The 6hγ level of LiH³⁺ at R = 6 bohr

An electron in ℝ³ has H = −½Δ − 3/r_A − 1/r_B in atomic units, with A and B fixed 6 apart. In ξ = (r_A+r_B)/6 and η = (r_B−r_A)/6, 6hγ has axial angular momentum m = 4, no node in ξ and one node in η. We enclose the 6hγ eigenvalue E.

Bounds are rounded outwards (lower ones down, upper ones up). Gaps and percentages come from the printed numbers, unless stated otherwise.

At R = 0 the level is the 6h state of charge 4, at −2/9. 5gγ and 6hγ never cross, so at large R they end at −9/50 (n = 5 on A) and −1/8 (n = 6 on A), 6hγ with parabolic numbers n₁ = 0, n₂ = 1. The united-atom series −2/9 + (4/19305)R² estimates −0.214763, without proof.

With E = −(1/18)p², 2r_Ar_B(H−E) splits into
X = −∂(ξ²−1)∂ + 16/(ξ²−1) + p²(ξ²−1) − 24ξ on ξ > 1 and Y = −∂(1−η²)∂ + 16/(1−η²) + p²(1−η²) − 12η on |η| < 1.
Let α be X's lowest eigenvalue, and β Y's second. Both grow with p, and they cancel at the p of 6hγ. So any p and λ with α ≥ λ ≥ −β prove E ≥ −(1/18)p², and the reverse inequalities prove the reverse.

For a lower bound take p = 1.97 and λ = −32.55, and put ν = 24/2p = 1200/197 and x = 3.94(ξ−1). Expand in Laguerre functions, f = x² e^(−x/2) Σ cₖLₖ⁽⁴⁾(x), whose squared norms go as the binomials C(k+4,4). X is the diagonal 7.88(k+5/2) − ν(ν−1) − 24, plus D†D with D = x d/dx + x/2 − 1003/197, minus 31.52/(x+7.88). D†D is a sum of squares that link neighbouring k. The last term is −4 plus more squares, since f²x/(x+7.88) is the minimum of (f−d)² + xd²/7.88 over a second series d with coefficients dₖ. Dropping the squares that reach k ≥ 3 can only lower X + 32.55. It leaves a diagonal tail ≥ 16.8 and this form, exact in the proof and rounded here:
−6.763c₀² + 5.583c₁² + 134.9c₂² + (3.091c₀ + 5c₁)² + 5(2.091c₁ + 6c₂)² + 4(c₀ − d₀)² + 20(c₁ − d₁)² + 60(c₂ − d₂)² + 2.538(d₀ − d₁)² + 15.23(d₁ − d₂)².
Gaussian elimination, here and below on the exact form, gives the pivots 6.54 (d₀), 4.35 (c₀), 36.2 (d₁), 11.7 (c₁), 65.7 (d₂), 26.9 (c₂). Each negative one counts an eigenvalue under λ, and with no negative pivot, α ≥ −32.55.

On series Σ (2l+1)uₗPₗ⁽⁴⁾(η) of associated Legendre functions, Y − 32.55 has the form Σ C(l+4,8)[(2l+1)(l²+l−44.55)uₗ² + 12(l+5)(uₗ−uₗ₊₁)² + 3.8809(l+5)(l+6)(uₗ−uₗ₊₂)²/(2l+3)]. Dropping the squares that reach l ≥ 9 leaves a tail ≥ 45.45 and this symmetric 5×5 band matrix:
l | diagonal | to l+1 | to l+2 | pivot
4 | −81.20 | −108 | −31.75 | −81.2
5 | 43.10 | −1080 | −295.5 | 187
6 | 7097 | −5940 | −1537 | 1342
7 | 58334 | −23760 | – | 15035
8 | 256289 | – | – | 184528
With one negative pivot, β ≥ 32.55 and E ≥ −(1/18)(1.97)² ≥ −0.2157.

For an upper bound keep every square, but set the coefficients with k ≥ 3 or l ≥ 9 to zero, which can only raise α and β. At p = 1.96, λ = −32.7 and ν = 300/49, X + 32.7 gives
−7.062c₀² + 3.890c₁² + 129.3c₂² + (3.122c₀ + 5c₁)² + 5(2.122c₁ + 6c₂)² + 15(1.122c₂)² + 4(c₀ − d₀)² + 20(c₁ − d₁)² + 60(c₂ − d₂)² + 2.551(d₀ − d₁)² + 15.31(d₁ − d₂)² + 53.57d₂²,
which is about −28 at (d₀, c₀, d₁, c₁, d₂, c₂) = (9, 16, −2, −5, 0, 1), so α < −32.7. Y − 32.7 gives Σ C(l+4,8)[(2l+1)(l²+l−44.7)uₗ² + 12(l+5)(uₗ−uₗ₊₁)² + 3.8416(l+5)(l+6)(uₗ−uₗ₊₂)²/(2l+3)]:
l | diagonal | to l+1 | to l+2 | pivot
4 | −82.87 | −108 | −31.43 | −82.9
5 | 25.25 | −1080 | −292.6 | 166
6 | 6993 | −5940 | −1521 | 502
7 | 63777 | −23760 | – | −57101
8 | 350446 | – | – | 385052
With 2 negative pivots, β < 32.7 and E < −0.2134.

Keeping N Laguerre and L Legendre terms, and tuning p, gives these bounds on E. The spreads are the distances between the two bounds on α, and on β, at the true p.
N | L | α spread | β spread | lower | upper | gap/(−E) | time
0 | 0 | – | – | −0.384 | none | – | 6 ms
2 | 3 | 2 | 5 | −0.248 | −0.210 | 18% | 8 ms
3 | 5 | 0.04 | 0.03 | −0.21501 | −0.21464 | 0.17% | 6 ms
4 | 7 | 5×10⁻⁶ | 2×10⁻⁵ | −0.21473456 | −0.21473443 | 6.1×10⁻⁵% | 9 ms
5 | 9 | 3×10⁻⁸ | 4×10⁻⁹ | −0.21473444930 | −0.21473444909 | 9.8×10⁻⁸% | 8 ms
The first row, with no squares, solves 10p + 12/p − 144/p² = 10. With long cuts but one whole group of squares omitted, the bound is −0.298 without 12(1−η) (39% too low), −0.243 without D†D (13% too low), −0.235 without p²(1−η²) (9.4% too low) and −0.226 without the differences of the dₖ (5.2% too low). The estimate −0.214763 was 0.013% too low.

Uncertified, the eigenfunctions of X and Y for 6hγ have ⟨ξ⟩ = 3.106, ⟨ξ²⟩ = 10.30, ⟨η⟩ = 0.063 and ⟨η²⟩ = 0.221. So ⟨1/r_A⟩ = (1/3)(3.106 + 0.063)/(10.30 − 0.221) = 0.105, ⟨1/r_B⟩ = (1/3)(3.106 − 0.063)/(10.30 − 0.221) = 0.101. Their unrounded values give ⟨−½Δ⟩ = 0.200 and, by the virial theorem, dE/dR = 0.0024.

Stretching LiH³⁺ in 6hγ, cuts that reach a gap of 0.01% before rounding give:
R | p | N | L | E
3 | 1.0 | 4 | 5 | [−0.22034, −0.22033]
6 | 2.0 | 4 | 6 | [−0.21474, −0.21473]
10 | 3.2 | 4 | 7 | [−0.20328, −0.20326]
15 | 4.6 | 4 | 9 | [−0.18784, −0.18783]
25 | 7.2 | 4 | 11 | [−0.16609, −0.16607]
50 | 13 | 3 | 16 | [−0.14574, −0.14572]